Laser alignment of FOCl at 300 GW/cm²

Treat FOCl as a rigid rotor with polarizabilities 5.45, 3.4 and 2.94 Å³ along its principal axes of inertia a, b and c (B3LYP/def2-TZVPPD), in a linearly polarized, nonresonant laser. With no angular momentum about the polarization, a state is a function of the polarization's direction n = (x, y, z) in that frame. In GHz, with L = −i n×∇ on the unit sphere, rounded rotational constants, a coupling of 0.3163 per Å³·GW/cm² and an isotropic shift dropped,

H = 51.2 L_x² + 6.17 L_y² + 5.51 L_z² − 238x² − 44y².

Ignoring nuclear spin, bound the ground level E, the distance δ to the lowest level that is odd under n → −n, and the alignment ⟨x²⟩. All claims are about this model, not about experiment.

Bounds, including derived ones, are rounded outwards (lower ones down, upper ones up). Percentages come from the printed numbers.

Write X = x², Y = y² and Z = z², so that X + Y + Z = 1. Since ‖(iL_x − w·yz)ψ‖² ≥ 0, L_x² ≥ w(Z − Y) − w²YZ for any real w, and cyclically for the other axes. The choices w = (−0.15, 5.58, −5.44) give

51.2 L_x² ≥ −7.68(Z − Y) − 1.152YZ,
6.17 L_y² ≥ 34.4286(X − Z) − 192.111588ZX,
5.51 L_z² ≥ −29.9744(Y − X) − 163.060736XY,

so H ≥ U ≈ −173.597X − 66.294Y − 42.109Z − 1.152YZ − 192.112ZX − 163.061XY. A quadratic on a triangle is lowest at a corner, or at a stationary point of an edge or of the inside. The corners give −173.597, −66.294 and −42.109, and the stationary points −178.380 at (0.842, 0, 0.158) and −178.364 at (0.829, 0.171, 0). Hence E ≥ −178.38, where the potential alone gives −238.

The table shows what each square is worth, with the other w's optimized again. If the w's add to zero, U is the local energy of the exponential of a quadratic form, as in Barta's method. Slack is the distance to the best upper bound below, −173.12632336, relative to the zero-point energy 64.9.

choice | bound | slack
all three free | −178.38 | 8.1%
sum zero: (−0.146, 5.6, −5.454) | −178.39 | 8.1%
without 51.2 L_x² | −178.43 | 8.2%
without 6.17 L_y² | −197.8 | 38%
without 5.51 L_z² | −194.2 | 32%

Here the third free parameter gains almost nothing over Barta's form.

From above, |x|⁵ has ⟨x²⟩ = 11/13 and energy 11.68·25/9 − 238·11/13 − 44/13, so E ≤ −172.32, too high by 1.2% of the zero-point energy. To converge, keep the spherical harmonics of one parity up to degree J (Ritz's upper bound), and among the rest replace the potential by −238. That lowers H and leaves only degree J + 2 coupled, while higher degrees lie above 5.51(J + 4)(J + 5) − 238.

J (even, odd) | E | odd level | δ | time
0, 1 | [−233, −94] | [−213, −139] | [−119, 94] | 10 ms
2, 3 | [−189, −161] | [−176.5, −169.7] | [−16, 20] | 10 ms
4, 5 | [−173.6, −172.3] | [−173.16, −172.96] | [−0.9, 0.7] | 10 ms
6, 7 | [−173.132, −173.108] | [−173.0967, −173.0942] | [0.011, 0.038] | 20 ms
8, 9 | [−173.12636, −173.12615] | [−173.096172, −173.096157] | [0.02997, 0.03021] | 20 ms
10, 11 | [−173.12632348, −173.12632258] | [−173.09616982, −173.09616976] | [0.0301527, 0.0301538] | 40 ms
12, 13 | [−173.12632338, −173.12632336] | [−173.09616982, −173.09616980] | [0.0301535, 0.0301536] | 60 ms

This passes the three squares at J = 4. Without the laser δ would be 11.68, so it is now 0.0026 of that. E is concave in the coefficient 238 of −x², with slope −⟨x²⟩. It is at least −171.4588 at 236 and −174.7956 at 240, and at most −173.1263 midway. So (−171.4588 + 173.1263)/2 ≤ ⟨x²⟩ ≤ (−173.1263 + 174.7956)/2, and the a axis of FOCl has 0.83375 ≤ ⟨x²⟩ ≤ 0.83465. The last Ritz state has means (0.834, 0.084, 0.082) for (X, Y, Z), uncertified.

Gaps and ratios use the printed bounds unless stated. Intermediate decimals and uncertified values are each rounded from full precision.